Density-matrix bounds for singlet MgBe as its bond stretches, (4e, 8o)

The bond length is set to r = 2.6, 3.06, 3.7, 4.4, 5.2, 6.1 and 7.6 Å. At each point H is the Coulomb Hamiltonian of 4 electrons in the 8 natural orbitals of a ¹A₁ CASSCF/cc-pVDZ solution, with 6 inner orbitals (4 a₁, 1 b₁, 1 b₂) kept full. This finite model is defined by its integrals in double precision, and its lower bounds say nothing about the continuum.

Orbitals at 3.06 Å (C2v labels; main atomic weights):
1 (a₁): σ; Mg 3s 74%, Be 2s 24%
2 (a₁): σ*; Be 2s 74%, Mg 3s 24%
3 (a₁): σ; Be 2p 62%, Mg 3p 35%
4 (b₁), 5 (b₂): π; Be 2p 85%, Mg 3p 14%
6 (b₁), 7 (b₂): π*; Mg 3p 82%, Be 2p 15%
8 (a₁): σ*; Mg 3p 59%, Be 2p 36%

E(r) is H's lowest singlet eigenvalue, in millihartree (mEh) from −214.172 hartree. The correlation energy will mean its depth below the restricted Hartree–Fock solution of H that is reached from Φ, the closed-shell determinant of these orbitals with most weight in that state. How do the lower bounds hold up along this path, and do MP2 or coupled cluster fall below them?

Energy bounds are rounded outwards (lower ones down, upper ones up), and MP2, CCSD and CCSD(T) energies towards E. The bounds' gaps, and the percentages that follow, come from the printed numbers, and are rounded up where marked ≤.

⟨H⟩ is linear in the one- and two-electron density matrices (the moments), so its minimum under conditions that every state obeys is a lower bound, here certified in interval arithmetic. The minimizing moments are called the optimum. With annihilators a, occupations n = a†a and their total N, ⟨B†B⟩ ≥ 0 for any linear combination B of monomials aa (D), a†a† (Q) or a†a (G). For aaa (T1) or a†aa (T2), the three-electron terms cancel in ⟨B†B + BB†⟩ ≥ 0. The moments are spin-invariant, and obey the sum rules ⟨X(N − 4)⟩ = ⟨XS_z⟩ = 0 for X = 1 or a†a.

Full CI gives the trial state Ψ (¹A₁), which is numerically exact, so the gaps below are the lower bounds' own slack.
r | natural occupations | weight of Φ | correlation energy | E ≤
2.6 Å | 1.88 1.75 0.14 0.07 0.07 0.04 0.04 0.02 | 0.82 | 76.4 | −64.977
3.06 Å | 1.87 1.78 0.09 0.07 0.07 0.05 0.05 0.03 | 0.83 | 74.9 | −75.415
3.7 Å | 1.86 1.80 0.07 0.07 0.07 0.05 0.05 0.04 | 0.84 | 75.0 | −80.470
4.4 Å | 1.85 1.80 0.07 0.07 0.07 0.05 0.05 0.04 | 0.84 | 75.1 | −82.343
5.2 Å | 1.85 1.81 0.07 0.06 0.06 0.05 0.05 0.05 | 0.84 | 75.1 | −82.836
6.1 Å | 1.85 1.81 0.06 0.06 0.06 0.05 0.05 0.05 | 0.84 | 75.0 | −82.873
7.6 Å | 1.85 1.81 0.06 0.06 0.06 0.05 0.05 0.05 | 0.84 | 75.0 | −82.839

Lower bounds, with each gap as a share of the correlation energy:
r | DQ | DQG | DQG+T1 | DQG+T1+T2
2.6 Å | −158.0 (122%) | −71.06 (8.0%) | −70.30 (7.0%) | −65.201 (0.29%)
3.06 Å | −159.4 (112%) | −78.99 (4.8%) | −78.51 (4.1%) | −75.520 (0.14%)
3.7 Å | −157.1 (102%) | −81.983 (2.0%) | −81.935 (2.0%) | −80.510 (0.053%)
4.4 Å | −164.1 (109%) | −82.881 (0.72%) | −82.870 (0.70%) | −82.356 (0.017%)
5.2 Å | −180.6 (130%) | −83.026 (0.25%) | −83.008 (0.23%) | −82.840 (0.0053%)
6.1 Å | −198.3 (154%) | −82.952 (0.11%) | −82.939 (0.088%) | −82.875 (≤ 0.0027%)
7.6 Å | −221.9 (185%) | −82.864 (0.033%) | −82.858 (0.025%) | −82.840 (≤ 0.0014%)
mean seconds | 0.1 | 0.2 | 0.5 | 2.6

Next is the DQG optimum, uncertified. An eigenvalue is the least value of a condition's mean square over B with coefficients of norm 1 (– if above −10⁻⁵).
r | DQG gap | largest difference from Ψ's occupations | T1 eigenvalue | T2 eigenvalue | gap closed by T1
2.6 Å | 6.083 | 0.024 | −0.018 | −0.026 | 12%
3.06 Å | 3.575 | 0.016 | −0.013 | −0.021 | 13%
3.7 Å | 1.513 | 0.0050 | −0.0048 | −0.014 | 3.2%
4.4 Å | 0.538 | 0.0023 | −0.0073 | −0.022 | 2.0%
5.2 Å | 0.190 | 0.0012 | −0.019 | −0.048 | 9.5%
6.1 Å | 0.079 | 0.0005 | −0.022 | −0.065 | 16%
7.6 Å | 0.025 | 0.0001 | −0.023 | −0.070 | 24%

At 2.6 Å, where the DQG gap is largest in mEh, Ψ has the leading weights |22000000⟩ 0.823, |20200000⟩ 0.054, |11010100⟩ 0.014 (digits are occupations of that point's natural orbitals, in order). The DQG optimum violates T2, for example on orbitals 1, 3 [σ]. For B = a†₃↓a₃↑a₁↑ (braces are anticommutators), {B†, B} = n₁↑n₃↑(1−n₃↓) + (1−n₁↑)(1−n₃↑)n₃↓ = n₃↓ + n₁↑n₃↑ − n₁↑n₃↓ − n₃↑n₃↓ has the mean 0.0014 in Ψ, but −0.0017 in that optimum. Alone, this inequality gives E ≥ −71.03, closing 0.5% of the gap.

At 3.06 Å, Ψ has the leading weights |22000000⟩ 0.832, |20200000⟩ 0.030, |20020000⟩ 0.017. The DQG optimum violates T2, for example on orbitals 1 [σ], 4 [π] and 6 [π*]. Take B₁ = a†₆↓a₄↑a₁↑ and B₂ = a†₄↓a₄↑a₁↑.
rounded mean of | Ψ | DQG
{B₁†, B₁} = n₁↑n₄↑(1−n₆↓) + (1−n₁↑)(1−n₄↑)n₆↓ = n₆↓ + n₁↑n₄↑ − n₁↑n₆↓ − n₄↑n₆↓ | 0.0291 | 0.0233
{B₂†, B₂} = n₁↑n₄↑(1−n₄↓) + (1−n₁↑)(1−n₄↑)n₄↓ | 0.0056 | 0.0044
{B₁†, B₂} = −[n₁↑n₄↑ − (1−n₁↑)(1−n₄↑)]a†₄↓a₆↓ = (1 − n₁↑ − n₄↑)a†₄↓a₆↓ | −0.0108 | −0.0118
In the last column the cross term's size exceeds the Cauchy–Schwarz limit √(0.0233×0.0044) = 0.0101. For B = B₁ + 2B₂, ⟨B†B + BB†⟩ = 0.0233 + 4×0.0044 − 4×0.0118 = −0.0063, against 0.0083 in Ψ. Alone, this 2×2 block gives E ≥ −78.97, closing 0.6% of the gap.

MP2, CCSD (iterated from the CISD amplitudes) and CCSD(T) are floating-point values for the same H, on the restricted Hartree–Fock solution that Φ relaxes to.
r | HOMO–LUMO gap (hartree) | MP2 | CCSD | CCSD(T)
2.6 Å | 0.27 | −29.7 | −64.06 | −64.45
3.06 Å | 0.29 | −39.7 | −74.79 | −75.10
3.7 Å | 0.31 | −43.8 | −80.19 | −80.335
4.4 Å | 0.33 | −45.2 | −82.240 | −82.293
5.2 Å | 0.35 | −45.5 | −82.807 | −82.820
6.1 Å | 0.36 | −45.5 | −82.866 | −82.869
7.6 Å | 0.36 | −45.5 | −82.838 | −82.838
All the values shown lie above the upper bounds, and so above E.

One point's lower bound and another's upper bound enclose E(7.6 Å) − E(6.1 Å), which the trial energies put at 0.034.
conditions | at least | at most | width over that
DQG | −82.864 − (−82.873) = 0.009 | −82.839 − (−82.952) = 0.113 | 306%
DQG+T1 | −82.858 − (−82.873) = 0.015 | −82.839 − (−82.939) = 0.1 | 250%
DQG+T1+T2 | −82.840 − (−82.873) = 0.033 | −82.839 − (−82.875) = 0.036 | 8.8%
DQG+T1+T2 proves that 6.1 Å is the lowest of these points in this orbital space, whereas DQG+T1 cannot rule out 5.2 Å. That order need not hold for the real molecule.